Six quantum particles joined as a network of 8 bonds: bounds from springs

Six distinguishable particles of mass 1, except that numbers 2, 3, 5 and 6 have mass 4, move in the two-dimensional continuum at zero total momentum. They are bonded along 12, 16, 23, 26, 34, 35, 45, 56, and H = Σpᵢ²/2mᵢ + Σ_bonds v(r), with ħ = 1. Bound the ground-state energy E for v = −1/r and v = r.

Bounds are rounded outwards (lower ones down, upper ones up), and the constants in their formulas in the safe direction. Percentages come from the printed numbers.

If the kinetic energy is at least Σap², with each p conjugate to its bond, then E is at least the sum of the lowest levels e(a) of ap² + v. The naive split divides each particle's 1/2m equally among its bonds. Any springs kr²/2 on the bonds give a split that wastes nothing: if their ground state has ⟨r²⟩ = D on a bond, then a = kD²/2 and p = Σₗ⟨rₗ·r⟩pₗ/⟨r²⟩ (optimized Hall–Post). In the tables D, a and e are rounded down in turn, and sums count each bond of a row. For k = 1 the normal modes' z = ω² solve (4z − 3)(4z − 5)(4z − 9)(4z² − 11z + 4) = 0, and are 0.431, 0.750, 1.25, 2.25, 2.32, so Σω = ΣD ≈ 5.664.
bonds | naive a | D | a
12, 16, 34, 45 | 1/4 + 1/24 = 7/24 | 0.875871 | 0.383575
23, 56 | 1/24 + 1/24 = 1/12 | 0.567730 | 0.161158
26, 35 | 1/24 + 1/24 = 1/12 | 0.512281 | 0.131215

For v = −1/r, scaling gives e(a) = −1/a. The best springs obey k ∝ 1/D^(3/2), solved by iteration (0.05 s) and rounded.
bond | naive e | e at k = 1 | tuned k | D | a | e
12 (×4) | −3.429 | −2.608 | 0.16 | 2.0064 | 0.3220 | −3.106
23 (×2) | −12.000 | −6.206 | 0.96 | 0.6039 | 0.1750 | −5.715
26 (×2) | −12.000 | −7.622 | 1 | 0.5877 | 0.1726 | −5.794
Summing over bonds gives E ≥ −61.716 (naive), −38.088 (k = 1) and −35.442 (tuned k). Parabolas α + 24 kr²/2 that touch v lie above it, so envelope theory gives Σα + Σω ≤ −26.585 + 3.620 × √24, and E ≤ −8.850. A Gaussian with variances sD has ⟨H⟩ ≤ 0.90478/s − 10.034/√s, so E ≤ −27.819 at s = 0.0325. Write it as exp(−ρ²/4s). Any function of this hyperradius ρ sees at most −0.36192∇² − 29.278/ρ in 10 dimensions, the operator that reproduces those terms, so E ≤ −29.240. A sum of 50 Gaussians reaches −32.781 (11 s).
Thus −35.442 ≤ E ≤ −32.781. Relative to the best upper bound, the three splits fall short by 88%, 16% and 8.1%, and the envelope misses by 73%. Tuning the springs closes 50% of the gap left at k = 1.

For v = r, scaling gives e(a) ≥ 1.73721 a^(1/3). The best springs obey k ∝ 1/√D, solved by iteration (0.05 s) and rounded.
bond | naive e | e at k = 1 | tuned k | D | a | e
12 (×4) | 1.1520 | 1.26222 | 0.73 | 1.008335 | 0.371109 | 1.24839
23 (×2) | 0.7587 | 0.94537 | 0.96 | 0.583934 | 0.163669 | 0.95025
26 (×2) | 0.7587 | 0.88276 | 1 | 0.534483 | 0.142836 | 0.90809
Summing over bonds gives E ≥ 7.6428 (naive), 8.70514 (k = 1) and 8.71024 (tuned k). Parabolas α + 1.51 kr²/2 that touch v lie above it, so envelope theory gives Σα + Σω ≤ 3.1665 + 5.1345 × √1.51, and E ≤ 9.4759. A Gaussian with variances sD has ⟨H⟩ ≤ 1.2837/s + 8.7822 √s, so E ≤ 8.7430 at s = 0.44. Functions of its hyperradius see at most −0.51348∇² + 2.8474 ρ in 10 dimensions, so E ≤ 8.7337. A sum of 50 Gaussians reaches 8.7201 (14 s).
Thus 8.71024 ≤ E ≤ 8.7201. Relative to the best upper bound, the three splits fall short by 12%, 0.17% and 0.11%, and the envelope misses by 8.7%. Tuning the springs closes 34% of the gap left at k = 1.